The transverse-field Ising model on a triangulated polyhedron with 6 vertices, at Γ = 2

With Pauli matrices on 6 sites, H = C − Γ Σ Xᵢ and C = Σ J ZᵢZⱼ over 12 bonds:
J = 1 on 1–2, 1–3, 1–6, 2–3, 2–4, 2–6, 3–4, 3–5, 3–6, 4–5, 4–6, 5–6
Bound the lowest energy E₀.

Bounds are rounded outwards (lower ones down, upper ones up), and the values g(b) are rounded down before they are summed. Errors come from the printed bounds.

C is least, −4, in 10 configurations, such as {1,2,4,5} down, which frustrates 1–2, 2–4, 3–6, 4–5. So −4 − 6×2 = −16 ≤ E₀ ≤ −12, the energy with every X = 1. Give each site half of its bonds' energy, of size at most ½Σ|J|. Xᵢ anticommutes with that, so E₀ ≥ −2×√(2² + 1.5²) − 2×√(2² + 2²) − 2×√(2² + 2.5²) ≥ −17.060. That ignores frustration. Sharing out only 0.35C, and bounding the rest by C's minimum, E₀ ≥ −0.65×4 − 2×√(2² + 0.525²) − 2×√(2² + 0.7²) − 2×√(2² + 0.875²) ≥ −15.340.

No off-diagonal element is positive, so E₀ ≥ min Hψ/ψ over configurations, for any ψ > 0 (Barta). Take ψ = r^(C/2) with r = 0.83. If flipping site i raises C by 2bᵢ, then Hψ/ψ = Σ g(bᵢ) with g(b) = −b/2 − 2×0.83ᵇ, which is at least −3.288 at b = 5, −2.95 at 4, −2.644 at 3, −2.378 at 2, −2.16 at 1, −2 at 0, −1.91 at −1, −1.904 at −2, −1.998 at −3, −2.215 at −4, −2.578 at −5. The worst configuration at each value of C:
C | configurations | down spins of the worst | Hψ/ψ
−4 | 10 | {1,2,4,5} | 2g(3) + 2g(1) + 2g(0) ≥ −13.608
−2 | 20 | {1,4} | g(4) + g(3) + g(0) + 3g(−1) ≥ −13.324
0 | 16 | {1,5} | 2g(3) + 2g(−1) + 2g(−2) ≥ −12.916
2 | 8 | {3} | g(5) + 2g(−1) + 2g(−2) + g(−3) ≥ −12.914
4 | 4 | {2} | g(4) + g(−1) + g(−2) + 3g(−3) ≥ −12.758
6 | 4 | {1} | g(3) + g(−2) + 3g(−3) + g(−4) ≥ −12.757
12 | 2 | {} | 2g(−3) + 2g(−4) + 2g(−5) ≥ −13.582
So Barta's bound is E₀ ≥ −13.608.

The eigenvector certifies −12.98482 ≤ E₀ ≤ −12.98481. It has mean X ≈ 0.94, and weight ≈ 0.32 on the 10 minima of C. Optimized Barta and Rayleigh bounds, with sizes counted after symmetry, and errors from that upper end relative to the 0.98481 that it gains below −12:
  log ψ ∝ C (1 parameter): −13.605 (63%) and −12.966 (1.9%)
  a weight per bond (5 parameters): −13.464 (49%) and −12.973 (1.2%)
  + ZᵢZⱼ at distance 2 (7 parameters): −13.067 (8.3%) and −12.98445 (0.037%)
  + any function of each bᵢ (13 parameters): −12.98572 (0.092%) and −12.98481 (<0.01%)
Minimizing ⟨H⟩ subject only to ⟨O†O⟩ ≥ 0 needs no enumeration. It gives −13.023 (3.9%; 24 moments) with O spanned by 1 and single Paulis, −13.023 (3.9%; 46 moments) with bond ZZ too and −12.98482 (<0.01%; 183 moments, 0.2 s) with all bond strings.

The two simple lower bounds at other fields, each retuned, with wC shared out among the sites and the rest bounded by C's minimum:
Γ | w | anticommutation ≥ | r | Barta ≥ | E₀ ≤
0.25 | 0.05 | −5.42 | 0.57 | −4.88 | −4.48
1 | 0.15 | −9.68 | 0.743 | −8.31 | −7.56
3 | 0.5 | −21.01 | 0.873 | −19.24 | −18.73
10 | 1 | −61.24 | 0.9541 | −60.46 | −60.26